The ground-state spin of Cr₁₀ as a sawtooth ring of 5 triangles

All 10 sites are Cr³⁺ (s = 3/2). H = Σ J Sᵢ·Sⱼ over 15 bonds (model values, cm⁻¹):
J = 12 on 1–3, 1–9, 3–5, 5–7, 7–9
J = 10 on 1–2, 1–10, 2–3, 3–4, 4–5, 5–6, 6–7, 7–8, 8–9, 9–10
Without diagonalizing, which total spin from 0 to 15 has the least energy E(S)? M is the total Sᶻ.

Bounds are rounded outwards (lower ones down, upper ones up). Differences and the percentage come from the printed bounds.

Lieb–Mattis fails on the loop 1–2–3–1, with its 3 antiferromagnetic bonds. A best collinear state turns 2, 5, 9 down and frustrates 1–3, 1–10, 3–4, 6–7, 7–8, for an energy −360 + 2×117 = −126 and |M| = 6. Others tie with it at |M| = 0 and 3.

S(A) sums the spins on the sites A, and a ⊗ b → c gives the sizes of two spins and of their sum. In a coupled state Sᵢ acts as gᵢS(A) (projection theorem), with g = 1 at first. Joining A to B adds the energy K times the product S(A)·S(B), where K = Σ J gᵢgⱼ over the bonds between them:
  Align S(1,5,8) to 9/2: g = 1/3.
  Align S(2,4) to 3: g = 1/2.
  Align S(6,9) to 3: g = 1/2.
  Align S(7,10) to 3: g = 1/2.
  S(6,9) with S(7,10), 3 ⊗ 3 → 3: product (12 − 12 − 12)/2 = −6, K = 2×10×(1/2)×(1/2) + 12×(1/2)×(1/2) = 8, energy −48; g scales by 1/2 and 1/2.
  S(1,5,8) with S(6,7,9,10), 9/2 ⊗ 3 → 3/2: product (3.75 − 24.75 − 12)/2 = −16.5, K = 2×12×(1/4)×(1/3) + 4×10×(1/4)×(1/3) = 16/3, energy −88; g scales by (24.75 − 16.5)/3.75 = 11/5 and −6/5.
  S(1,5…10) with S₃, 3/2 ⊗ 3/2 → 1: product (2 − 3.75 − 3.75)/2 = −2.75, K = 2×12×(11/15) = 17.6, energy −48.4; g scales by 1/2 and 1/2.
  S(1,3,5…10) with S(2,4), 1 ⊗ 3 → 2: product (6 − 2 − 12)/2 = −4, K = 2×10×(11/30)×(1/2) + 2×10×(1/2)×(1/2) = 26/3, energy −104/3.
So min E ≤ −48 − 88 − 48.4 − 104/3 = −3286/15, with S = 2. A matrix-product state certifies E(1) ≤ −239.35. Any sector with a lower bound above that is out.

Split H − 30M into solvable pieces, whose minima add up to a lower bound. M′ is a piece's own M:
  S₁·S(3,9) is least at 3/2 ⊗ 3 → 3/2: −6; likewise S₃·S(1,5), S₅·S(3,7), S₇·S(5,9) and S₉·S(1,7)
  5 S(1,2,3)² − 15M′ is least at spin 1/2: 5×0.75 − 15×(1/2) = −3.75; likewise S(1,9,10)², S(3,4,5)², S(5,6,7)² and S(7,8,9)²
Bonds in several pieces get their full J: 10 + 2×1 = 12 on 1–3 (and bonds equivalent by symmetry). The pieces' fields total 2×15 = 30 on 1, 3, 5, 7, 9; 15 on 2, 4, 6, 8, 10. The field missing on single spins costs at most 5×15×(3/2) = 112.5. Subtract the squares' s(s+1) terms, 281.25. The sum is −5×6 − 5×3.75 − 112.5 − 281.25 = −442.5, so at M = S, E(S) ≥ −442.5 + 30S. That reaches −239.35 at S ≈ 6.77, and excludes S ≥ 7.

A moment bound minimizes ⟨H⟩ requiring only ⟨O†O⟩ ≥ 0 for spin polynomials O of a given degree (at degree 3, scalars and vectors on connected sites), and that S² acts as S(S+1) in the moments used. Optimality adds two facts about a sector's lowest state: ⟨[H, Sᵢ·Sⱼ×Sₖ]⟩ = 0, and ⟨[O, [H, O]]⟩ ≥ 0 for O = Σ c Sᵢ·Sⱼ. Certified bounds on E(S) (costs are for S = 1), with a dash where one wasn't run:
S | multiplets | degree 1 (7 moments, <0.1 s) ≥ | degree 2 (128, 0.1 s) ≥ | + optimality (128, 0.1 s) ≥ | + degree 3 (542, 0.5 s) ≥ | trial ≤
0 | 4269 | −303.13 | −251.95 | −250.40 | −245.06 | −236.46
1 | 11,925 | −303.13 | −252.97 | −251.28 | −245.40 | −239.35
2 | 17,225 | −303.13 | −253.30 | −251.43 | −245.36 | −238.30
3 | 19,425 | −303.13 | −252.63 | −250.22 | −244.29 | −236.70
4 | 18,657 | −302.71 | −248.30 | −245.43 | −239.84 | −232.86
5 | 15,753 | −298.29 | −237.09 | – | – | –
6 | 11,845 | −287.40 | −218.11 | – | – | –
The spins not listed are already excluded.

Degree 1 removes none; degree 2 removes S = 5 and 6; optimality removes none; degree 3 removes none. E(1) is enclosed to 6.05 cm⁻¹ (2.5% of 239.35). The bounds don't decide among S = 0 to 4. The trial energy for S = 2 is 1.05 cm⁻¹ above that for 1, and E(2) is enclosed to 7.06.

Uncertified mean ⟨Sᶻᵢ⟩ at M = S = 1 in the last relaxation (trial state in brackets): −0.15 (−0.14) on {1,3,5,7,9}, 0.35 (0.34) on {2,4,6,8,10}.